He⁺ in a spherical cavity with a Robin wall: Temple and Lehmann bounds

In atomic units, H = −½∇² − 2/r acts in the 3D continuum region r < 3, with ∂ψ/∂r = −ψ at r = 3. Enclose E, the lowest level with ℓ = 1. Levels are counted within that sector.

Bounds, including intermediate ones, are rounded outwards (lower ones down, upper ones up). Gaps and percentages come from the printed numbers.

If E < ρ ≤ E₂, the second level, then (H − E)(H − ρ) ≥ 0. That gives Temple's E ≥ ⟨H⟩ − variance/(ρ − ⟨H⟩) whenever ⟨H⟩ < ρ. A polynomial with one node whose local energy Hψ/ψ is proved to exceed 0.83 shows that E₂ does too. Rounding down, take ρ = 0.8.

Put r = 3x and write the radial function as r f(x). On 0 < x < 1,
  Hf = [−x f″ − 4f′ − 12f]/(18x).
The measure is x⁴ dx, and f needs f′(1) = −4f(1). The first three basis functions are
  f₁ = 5 − 4x,  Hf₁ = −(22/9)/x + 8/3
  f₂ = 6x − 5x²,  Hf₂ = −(4/3)/x − 11/9 + (10/3)x
  f₃ = 7x² − 6x³,  Hf₃ = −35/9 + (4/3)x + 4x²
i, j | ⟨fᵢ, fⱼ⟩ | ⟨fᵢ, Hfⱼ⟩ | ⟨Hfᵢ, Hfⱼ⟩
1, 1 | 13/21 | −19/90 | 188/1215
1, 2 | 1/2 | −127/945 | 13/90
2, 2 | 53/126 | −9/140 | 149/945
1, 3 | 5/12 | −17/189 | 779/5670
2, 3 | 13/36 | −1/42 | 164/945
3, 3 | 157/495 | 1/60 | 41/189

Alone, f₁ has ⟨H⟩ = −133/390 ≈ −0.3410 and variance 0.1337. Subtracting 0.1337/1.141 ≈ 0.1172 gives E ≥ −0.459.
The 2×2 secular equation 2970ε² − 1656ε − 1283 = 0 has roots −0.43515 and 0.99273 (rounded up), so E ≤ −0.43515. Lehmann's vector, which maximizes the Temple bound, is near
  f = 2f₁ − f₂ = 10 − 14x + 5x²,
  Hf = −(32/9)/x + 59/9 − (10/3)x,
with ⟨H⟩ = −1403/3390 ≈ −0.4139 and variance 0.05041. Subtracting 0.05041/1.214 ≈ 0.0415 gives E ≥ −0.4554.
The 3×3 secular equation 6930ε³ − 27909ε² + 7144ε + 9394 = 0 has roots −0.44714, 0.83240 and 3.6421 (rounded up), so E ≤ −0.44714. Lehmann's vector is near
  f = 3f₁ − 3f₂ + f₃ = 15 − 30x + 22x² − 6x³,
  Hf = −(10/3)/x + 70/9 − (26/3)x + 4x²,
with ⟨H⟩ = −3047/6983 ≈ −0.43635 and variance 0.01964. Subtracting 0.01964/1.236 ≈ 0.01589 gives E ≥ −0.4523.

More polynomials close the gap, which is given relative to Δ = E₂ − E ≈ 1.28:
functions | Ritz upper | Temple with Ritz's vector | Lehmann lower | gap/Δ | seconds
1 | −0.34 | −0.46 | −0.46 | 0.094 | 0.001
2 | −0.435 | −0.475 | −0.454 | 0.015 | 0.002
3 | −0.4471 | −0.4524 | −0.4520 | 0.0038 | 0.003
4 | −0.44785 | −0.44817 | −0.44812 | 2.1e-4 | 0.004
6 | −0.44788198 | −0.44788219 | −0.44788215 | 1.3e-7 | 0.006
8 | −0.447881989691 | −0.447881989724 | −0.447881989715 | 1.9e-11 | 0.009

At ρ = 0.8, raising the lower bound from −0.4520 to −0.447881989715 closes 84% of the 3-function gap.

The sector's lowest level of H + g/r is concave in g, with slope ⟨1/r⟩. Local-energy bounds put it above −0.3865 at g = 0.1, above −0.5105 at g = −0.1 and below −0.4478 at g = 0. The two chords give 0.613 ≤ ⟨1/r⟩ ≤ 0.627.